# Superexchange as a rigorous lower bound: two C–H σ bonds of methyllithium with its C–H3, C–H4 and C–H5 bonds stretched to 1.70 Å

Methyllithium (CH₃Li, SMILES [Li]C), with its C–H3, C–H4 and C–H5 bonds stretched from 1.09 to 1.70 Å. We keep 4 electrons in 4 atom-centred combinations of RHF/def2-SVP orbitals, and freeze the other 8. They are 1 = sp(C→H3), 2 = s(H3), 3 = sp(C→H5), 4 = s(H5). Only the Coulomb integrals (pp|qq) and the larger exchange integrals (pq|pq) are kept, and the mean field of the others is included in h.

H = Σ h_pq E_pq + ½ Σ (pq|rs) (E_pq E_rs − δ_qr E_ps), where E_pq = a†_p↑ a_q↑ + a†_p↓ a_q↓. It is defined by these rounded integrals, in units of 10 millihartree, with h_pq = h_qp and (pq|rs) = (qp|rs) = (rs|pq). Any others are zero.
h11 = −152, h22 = −124, h33 = −152, h44 = −124, h12 = −17, h13 = −4, h14 = −2, h23 = −2, h24 = −1, h34 = −17
(11|11) = 66, (11|22) = 35, (11|33) = 56, (11|44) = 28, (22|22) = 68, (22|33) = 28, (22|44) = 19, (33|33) = 66, (33|44) = 35, (44|44) = 68
(13|13) = 5

Proved bounds are rounded outwards, and the gaps between them come from the printed numbers. Means, estimates and other approximate numbers below are rounded one at a time, so a list of them can miss its exact total in the last digit, and one that shows as zero may just be small. The bounds and gains that are used to compare choices come from unrounded coefficients, so a proof with rounded ones can differ from them. Choices that are combined are tuned again together, so their gains do not simply add.

The aim is to bound the lowest energy E of 4 electrons from below, starting from the limit of weak hopping. Write n_p = E_pp, T_pq = E_pq + E_qp and S_p for the spin in orbital p, with numbers in place of subscripts, as in T12.

## Charges, spins and hops

An exchange integral K = (pq|pq) contributes −2K S_p·S_q − ½ K n_p n_q, and also moves a pair between the occupations (n_p, n_q) = (2, 0) and (0, 2) with the amplitude K. Adding K to the energy of each of those two makes that pair hopping a square. Dropping these squares leaves
H ≥ D − 17 T12 − 4 T13 − 2 T14 − 2 T23 − T24 − 17 T34 − 10 S1·S3,
where D depends only on the occupations. It is Σ h_pp n_p, plus (pp|pp) for each doubly occupied orbital, plus ((pp|qq) − ½ K) n_p n_q for each p < q, less K where they hold (2, 0) or (0, 2).

Writing the occupations of orbitals 1 to 4 in a row, D is lowest for 1111, where it is −353.5. If the hops t T_pq between two singly occupied orbitals lead to occupations that are higher by Δ and Δ′, second-order perturbation theory lowers their singlet by J ≈ 2t²/Δ + 2t²/Δ′. That is Anderson's superexchange, which is an estimate and not a bound.

| hop | t | rise in D | estimated J |
| --- | --- | --- | --- |
| T12 | −17 | 37.5 (to 2011), 26.5 (to 0211) | 37.22 |
| T13 | −4 | 7.5 (to 2101), 7.5 (to 0121) | 8.53 |
| T14 | −2 | 44.5 (to 2110), 33.5 (to 0112) | 0.42 |
| T23 | −2 | 33.5 (to 1201), 44.5 (to 1021) | 0.42 |
| T24 | −1 | 49 (to 1210), 49 (to 1012) | 0.08 |
| T34 | −17 | 37.5 (to 1120), 26.5 (to 1102) | 37.22 |

## A trial state

H is small enough to diagonalize numerically, so we use the ground state to choose the total spin and up to six ways to pair the spins. Start from a spin state Φ with the occupations 1111, creating the electrons in the order of their orbitals. A bracket [pq] means that the spins of p and q are ↑↓ − ↓↑. Then mix in the hops, with amplitudes that are tuned between 0 and twice the estimate −t/Δ, and rounded:
Φ = 10[12][34] − [13][24]
X = 0.34 E12 + 0.42 E21 + 0.07 E13 + 0.07 E31 + 0.07 E14 + 0.07 E32 + 0.02 E24 + 0.02 E42 + 0.34 E34 + 0.42 E43
ψ = (1 + X + X²/2) Φ
Summing exactly over its determinants gives, for the main couplings and hops,
⟨S1·S2⟩ ≈ −0.57, ⟨S3·S4⟩ ≈ −0.57
⟨T12⟩ ≈ 1.64, ⟨T34⟩ ≈ 1.64
The hops contribute −56.19 to its energy and the rest of H −339.38, both rounded up, so E ≤ −395.57.

## Completing the square on each hop

When orbitals p and q hold two electrons, T_pq connects only their singlet |s⟩ to |20⟩ and |02⟩, each with the amplitude √2. For any α, α′ > 0 take the vectors x = α|20⟩ + √2 t|s⟩ and y = α′|02⟩ + √2 t|s⟩. The nonnegative operator xx†/α + yy†/α′ is then that part of t T_pq, plus α|20⟩⟨20| + α′|02⟩⟨02| + J|s⟩⟨s|. When they hold one or three electrons, T_pq has the eigenvalues ±1, so t T_pq + |t| ≥ 0. Altogether,
t T_pq ≥ −F(n_p, n_q) − J |s⟩⟨s|, with J = 2t²/α + 2t²/α′,
where F(2, 0) = α, F(0, 2) = α′, F = |t| when n_p + n_q is odd, and F = 0 otherwise. On singly occupied orbitals |s⟩⟨s| = ¼ − S_p·S_q.

A larger α gives a smaller J, but it is taken from the energy of the ionic occupations, which mustn't sink below the rest. So α can be about Δ, less |t| for each other hop that the transfer leaves with an odd number of electrons, plus the spin energy that the transfer destroys. Occupations with two transfers limit the sum of two α, and at a fixed sum, Σ t²/α is least with each α in proportion to |t|. These values were tuned numerically, and each J is rounded up. To allow for rounding, the tuning for a proof keeps 1.5 millihartree to spare on all the occupations but those of Φ.

| hop | Σ of the sizes of the other hops at its ends | α | α′ | J |
| --- | --- | --- | --- | --- |
| T12 | 9 | 45 | 45 | 25.69 |
| T13 | 38 | 5.5 | 5.5 | 11.64 |
| T14 | 39 | 27 | 17 | 0.77 |
| T23 | 39 | 17 | 27 | 0.77 |
| T24 | 38 | 1.3 | 1.3 | 3.08 |
| T34 | 9 | 45 | 45 | 25.69 |

Now H is at least D − Σ F plus spin terms. These are −J/4 for each hop whose orbitals are both singly occupied, and the Heisenberg model
25.69 S1·S2 + 1.64 S1·S3 + 0.77 S1·S4 + 0.77 S2·S3 + 3.08 S2·S4 + 25.69 S3·S4

## Bounding the spins

Each S_p·S_q lies between −¾ and ¼, which gives about −43.23. But a spin can't satisfy all its couplings at once, so split the model into clusters and bound each whole. Three spins with the couplings a, b and c have their lowest doublet at −(a + b + c)/4 − ½ √(a² + b² + c² − ab − bc − ca), because adding (a + b + c)/4 leaves an operator whose square is constant on doublets. The formula for three spins also gives the lowest singlet of four spins, with a, b, c = J12 + J34, J13 + J24, J14 + J23 in terms of their couplings. Every level of four spins that isn't a singlet appears among the four states with one spin down.

- 25.69 S1·S2 + 1.64 S1·S3 + 0.77 S1·S4 + 0.77 S2·S3 + 3.08 S2·S4 + 25.69 S3·S4 has a, b, c = 51.38, 4.72, 1.54, so the lowest singlet is near −38.57, the lowest state with one spin down near −13.66 and the state with all spins up near 14.41. It is at least −38.58.

With −J/4 for each hop between lone spins, summed and rounded down, the spin terms in 1111 are at least −38.58 − 16.91 = −55.49.

## Checking the occupations

An empty or doubly occupied orbital has no spin, so it drops out of its clusters, and what is left of each is bounded in the same way, rounding down. What remains is a classical problem: to find the lowest total among the 19 ways to occupy the orbitals. The closest contenders are these.

| occupations | D − D(1111) | Σ F | spin terms, at least | total |
| --- | --- | --- | --- | --- |
| 1111 | 0 | 0 | −55.49 | −55.49 |
| 1102 and one more with the same numbers | 26.5 | 54 | −25.7 | −53.2 |
| 2002 and one more with the same numbers | 42.5 | 96.8 | 0 | −54.3 |
| 0202 | 69.5 | 124 | 0 | −54.5 |
| 2020 | 91.5 | 144 | 0 | −52.5 |

The other 12 have totals of at least −42.2. Hence E ≥ −353.5 − 55.49 = −408.99.

The lower bound is at most 13.42 below the upper bound. Evaluating each nonnegative part in ψ shows where that slack lies.

| part | slack |
| --- | --- |
| the squares for T12 | 2.20 |
| the squares for T34 | 2.20 |
| the squares for the weaker hops | 6.36 |
| the squares for pair hopping | 0.23 |
| the bounds on the spin terms | 0.22 |
| occupations whose total isn't the lowest | 2.21 |

## Letting α depend on the other orbitals

A transfer can cost much less once other electrons have moved, and a single α has to respect the cheapest case. The least rise in D for each of the main hops between lone spins, first from 1111 and then from any occupations with one electron at each of its ends, is: T12, 26.5 and 5; T13, 7.5 and −6.5; T14, 33.5 and 26; T23, 33.5 and 26; T24, 49 and 35; T34, 26.5 and 5.

The other orbitals' occupations commute with T_pq, so its squares may depend on them. When they differ from those in 1111, use other values β and β′ in place of α and α′. The singlet then costs 2t²/β + 2t²/β′, and any excess over J, rounded up, becomes F(1, 1).

With everything optimized again and nothing rounded, the bound would be about −408.55 without any β. From there, using β for one hop would gain (computed, not proved): T12, 2.79; T13, 2.82; T14, 0.12; T23, 0.12; T24, 0.89; T34, 2.79. Doing it for all of these would gain 4.68. A hop can help with others though not alone, so start from all of them, and leave out each in turn, smallest gain first, if nine tenths of that total remains. Doing it for T12, T13 and T34, and going through the proof again with rounded values, gives a bound of −407.04 (computed). That is a gain of only 1.95, less than half of the 4.68 above, so keep the first proof, which is simpler.

## Result

So −408.99 ≤ E ≤ −395.57 is proved for this Hamiltonian. The window is 13.42 wide (about 134 millihartree). Diagonalizing in floating point gives E ≈ −397.60, which isn't part of the proof.

# The same method for two Be–Be σ bonds and two empty orbitals of Be₄ as a flat ring with equal angles and spacing 3.10 Å

Be₄, as a flat ring with equal angles and spacing 3.10 Å. We keep 4 electrons in 6 atom-centred combinations of RHF/6-31G orbitals, and freeze the other 12. They are 1 = sp(Be1→Be2), 2 = sp(Be2→Be1), 3 = sp(Be2→Be3), 4 = sp(Be3→Be2), 5 = p(Be1), 6 = p(Be2). Only the Coulomb integrals (pp|qq) and the larger exchange integrals (pq|pq) are kept, and the mean field of the others is included in h.

H = Σ h_pq E_pq + ½ Σ (pq|rs) (E_pq E_rs − δ_qr E_ps), where E_pq = a†_p↑ a_q↑ + a†_p↓ a_q↓. It is defined by these rounded integrals, in units of 5 millihartree, with h_pq = h_qp and (pq|rs) = (qp|rs) = (rs|pq). Any others are zero.
h11 = −162, h22 = −187, h33 = −191, h44 = −155, h55 = −131, h66 = −174, h12 = −17, h13 = −4, h14 = −1, h23 = −13, h24 = 3, h34 = −17, h56 = −6
(11|11) = 84, (11|22) = 47, (11|33) = 32, (11|44) = 25, (11|55) = 69, (11|66) = 37, (22|22) = 83, (22|33) = 57, (22|44) = 32, (22|55) = 38, (22|66) = 67, (33|33) = 83, (33|44) = 47, (33|55) = 28, (33|66) = 68, (44|44) = 84, (44|55) = 23, (44|66) = 37, (55|55) = 74, (55|66) = 31, (66|66) = 74
(15|15) = 11, (26|26) = 8, (36|36) = 11

The aim is to bound the lowest energy E of 4 electrons from below, starting from the limit of weak hopping.

## Charges, spins and hops

An exchange integral K = (pq|pq) contributes −2K S_p·S_q − ½ K n_p n_q, and also moves a pair between the occupations (n_p, n_q) = (2, 0) and (0, 2) with the amplitude K. Adding K to the energy of each of those two makes that pair hopping a square. Dropping these squares leaves
H ≥ D − 17 T12 − 4 T13 − T14 − 13 T23 + 3 T24 − 17 T34 − 6 T56 − 22 S1·S5 − 16 S2·S6 − 22 S3·S6,
where D depends only on the occupations. It is Σ h_pp n_p, plus (pp|pp) for each doubly occupied orbital, plus ((pp|qq) − ½ K) n_p n_q for each p < q, less K where they hold (2, 0) or (0, 2).

Writing the occupations of orbitals 1 to 6 in a row, D is lowest for 111100, where it is −455.

| hop | t | rise in D | estimated J |
| --- | --- | --- | --- |
| T12 | −17 | 19 (to 201100), 35 (to 021100) | 46.94 |
| T13 | −4 | 38 (to 210100), 43 (to 012100) | 1.59 |
| T14 | −1 | 41 (to 211000), 66 (to 011200) | 0.08 |
| T23 | −13 | 22 (to 120100), 11 (to 102100) | 46.09 |
| T24 | 3 | 43 (to 121000), 52 (to 101200) | 0.76 |
| T34 | −17 | 21 (to 112000), 41 (to 110200) | 41.62 |
| T56 | −6 | blocked | none |

## A trial state

H is small enough to diagonalize numerically, so we use the ground state to choose the total spin and up to six ways to pair the spins. Start from a spin state Φ with the occupations 111100, creating the electrons in the order of their orbitals. A bracket [pq] means that the spins of p and q are ↑↓ − ↓↑. Then mix in the hops, with amplitudes that are tuned between 0 and twice the estimate −t/Δ, and rounded:
Φ = 10[12][34] − [13][24]
X = 0.41 E12 + 0.31 E21 + 0.18 E31 + 0.17 E23 + 0.31 E32 − 0.12 E42 + 0.4 E34 + 0.33 E43
ψ = (1 + X + X²/2) Φ
Summing exactly over its determinants gives, for the main couplings and hops,
⟨S1·S2⟩ ≈ −0.55, ⟨S2·S3⟩ ≈ −0.05, ⟨S3·S4⟩ ≈ −0.54
⟨T12⟩ ≈ 1.54, ⟨T23⟩ ≈ 0.47, ⟨T34⟩ ≈ 1.55, ⟨T56⟩ ≈ 0.00
The hops contribute −59.7027 to its energy and the rest of H −438.5475, both rounded up, so E ≤ −498.25.

## Completing the square on each hop

These values were tuned numerically, and each J is rounded up.

| hop | Σ of the sizes of the other hops at its ends | α | α′ | J |
| --- | --- | --- | --- | --- |
| T12 | 21 | 34 | 47 | 29.3 |
| T13 | 48 | 35 | 30 | 1.99 |
| T14 | 41 | 1.5 | 2.1 | 2.29 |
| T23 | 41 | 27 | 19 | 30.31 |
| T24 | 48 | 30 | 26 | 1.3 |
| T34 | 21 | 34 | 49 | 28.8 |
| T56 | 0 | 8.4 | 8.4 | 17.15 |

Now H is at least D − Σ F plus spin terms. These are −J/4 for each hop whose orbitals are both singly occupied, and the Heisenberg model
29.3 S1·S2 + 1.99 S1·S3 + 2.29 S1·S4 − 22 S1·S5 + 30.31 S2·S3 + 1.3 S2·S4 − 16 S2·S6 + 28.8 S3·S4 − 22 S3·S6 + 17.15 S5·S6

## Bounding the spins

In 111100 only orbitals 1, 2, 3 and 4 have spins, so concentrate on the couplings among those, and bound each of the others by itself. Each S_p·S_q lies between −¾ and ¼, which gives about −70.49. But a spin can't satisfy all its couplings at once, so split the model into clusters and bound each whole.

- 29.3 S1·S2 + 1.99 S1·S3 + 2.29 S1·S4 + 30.31 S2·S3 + 1.3 S2·S4 + 28.8 S3·S4 has a, b, c = 58.1, 3.29, 32.6, so the lowest singlet is near −47.25, the lowest state with one spin down near −27.75 and the state with all spins up near 23.50. It is at least −47.26.

With −J/4 for each hop between lone spins, summed and rounded down, the spin terms in 111100 are at least −47.26 − 23.5 = −70.76.

## Checking the occupations

What remains is a classical problem: to find the lowest total among the 90 ways to occupy the orbitals. The closest contenders are these.

| occupations | D − D(111100) | Σ F | spin terms, at least | total |
| --- | --- | --- | --- | --- |
| 111100 | 0 | 0 | −70.76 | −70.76 |
| 201100 | 19 | 55 | −28.8 | −64.8 |
| 112000 | 21 | 55 | −29.31 | −63.31 |
| 202000 | 22 | 88.5 | 0 | −66.5 |
| 020110 | 33 | 101 | 0 | −68 |
| 012010 | 35 | 103 | 0 | −68 |
| 021010 | 52 | 117 | 0 | −65 |
| 020200 | 58 | 125.1 | 0 | −67.1 |
| 022000 | 74 | 141 | 0 | −67 |
| 200200 | 78 | 144 | 0 | −66 |

The other 80 have totals of at least −61.8. Hence E ≥ −455 − 70.76 = −525.76.

The lower bound is at most 27.51 below the upper bound.

| part | slack |
| --- | --- |
| the squares for T12 | 4.02 |
| the squares for T23 | 5.31 |
| the squares for T34 | 3.78 |
| the squares for T56 | 0.00 |
| the squares for the weaker hops | 5.18 |
| the squares for pair hopping | 3.91 |
| the bounds on the spin terms | 1.02 |
| occupations whose total isn't the lowest | 4.30 |
| rounding of the total and of the rows above | −0.01 |

## Letting α depend on the other orbitals

The least rise in D for each of the main hops between lone spins, first from 111100 and then from any occupations with one electron at each of its ends, is: T12, 19 and −59; T13, 38 and −71; T14, 41 and −26; T23, 11 and −19; T24, 43 and 24; T34, 21 and −1.

The other orbitals' occupations commute with T_pq, so its squares may depend on them. When they differ from those in 111100, use other values β and β′ in place of α and α′.

With everything optimized again and nothing rounded, the bound would be about −524.10 without any β. From there, using β for one hop would gain (computed, not proved): T12, 2.77; T13, 0.04; T14, 1.15; T23, 4.53; T24, 0.03; T34, 2.60. Doing it for all of these would gain 5.53. A hop can help with others though not alone, so start from all of them, and leave out each in turn, smallest gain first, if nine tenths of that total remains. Do it for T12 and T23.

| hop | α | α′ | J | β, β′ and F(1, 1) |
| --- | --- | --- | --- | --- |
| T12 | 33 | 49 | 29.32 | 33, 43, 1.64 |
| T13 | 30 | 26 | 2.3 | none |
| T14 | 1.6 | 2.1 | 2.21 | none |
| T23 | 42 | 31 | 18.96 | 22, 17, 16.29 |
| T24 | 32 | 24 | 1.32 | none |
| T34 | 33 | 53 | 28.43 | none |
| T56 | 8.4 | 8.4 | 17.15 | none |

The clusters become
- 29.32 S1·S2 + 2.3 S1·S3 + 2.21 S1·S4 + 18.96 S2·S3 + 1.32 S2·S4 + 28.43 S3·S4 has a, b, c = 57.75, 3.62, 21.17, so the lowest singlet is near −44.55, the lowest state with one spin down near −21.21 and the state with all spins up near 20.64. It is at least −44.56.

With −J/4 for each hop between lone spins, summed and rounded down, the spin terms in 111100 are at least −44.56 − 20.64 = −65.2.

| occupations | D − D(111100) | Σ F | spin terms, at least | total |
| --- | --- | --- | --- | --- |
| 111100 | 0 | 0 | −65.2 | −65.2 |
| 102100 | 11 | 72 | −2.22 | −63.22 |
| 011110 | 16 | 44.29 | −36.28 | −64.57 |
| 201100 | 19 | 54 | −28.44 | −63.44 |
| 112000 | 21 | 55.64 | −29.32 | −63.96 |
| 120100 | 22 | 83 | −2.22 | −63.22 |
| 021100 | 35 | 70 | −28.44 | −63.44 |
| 012010 | 35 | 98 | 0 | −63 |
| 110200 | 41 | 75.64 | −29.32 | −63.96 |
| 021010 | 52 | 115 | 0 | −63 |

The other 80 have totals of at least −62.6. Hence E ≥ −455 − 65.2 = −520.2.

The lower bound is at most 21.95 below the upper bound.

| part | slack |
| --- | --- |
| the squares for T12 | 4.12 |
| the squares for T23 | 3.43 |
| the squares for T34 | 3.71 |
| the squares for T56 | 0.00 |
| the squares for the weaker hops | 4.97 |
| the squares for pair hopping | 3.91 |
| the bounds on the spin terms | 0.15 |
| occupations whose total isn't the lowest | 1.66 |

## Result

So −520.20 ≤ E ≤ −498.25 is proved for this Hamiltonian. The window is 21.95 wide (about 110 millihartree). Diagonalizing in floating point gives E ≈ −500.67, which isn't part of the proof.